Bound states of a waveguide junction with four leads

← A · B · ·
· C D E F →
· · ↓ · ↓ ·

The lettered columns are 1, 2, 2 and 1 wide, and the rows, from the top, 2 and 1 high. Each arrow continues its row or column to infinity. With hard walls, bound the eigenvalues λₙ of −∇² below the continuum.

Bounds are rounded outwards (lower ones down, upper ones up).

The leads are 1 and 2 wide, so the continuum's edge is π²/4 = 2.467401. Cutting off the leads and separating these pieces, with Neumann conditions on all sides that aren't entirely wall, can only lower any level that lies below the edge:

piece | size | hard on | levels/π²
A | 1×2 | right, top | too high: (1/2)² + (1/4)² = 5/16
B | 2×2 | left, right, top | too high: (1/2)² + (1/4)² = 5/16
C | 1×1 | left, bottom | too high: (1/2)² + (1/2)² = 1/2
D | 2×1 | top | too high: 0 + (1/2)² = 1/4
E | 2×1 | bottom | too high: 0 + (1/2)² = 1/4
F | 1×1 | top | too high: 0 + (1/2)² = 1/4

No value is below 1/4, which already rules out such a level.

Cut each lead off. A hard wall at the cut raises the levels. A Robin wall with the coefficient κ = √(t − ε), where t is that lead's threshold, can only lower any level that lies below the energy ε. With ε at the edge, finite elements (Lehmann–Goerisch from below, Ritz from above) bracket the count:

lead kept, in widths | Robin levels ≥ | hard levels ≤ | count | time
0 | 3.355 | 3.403 | 0 | 0.3 s
1/2 | 2.926 | 3.385 | 0 | 0.5 s
3/2 | 2.598 | 2.998 | 0 | 0.4 s

So no level lies below the edge.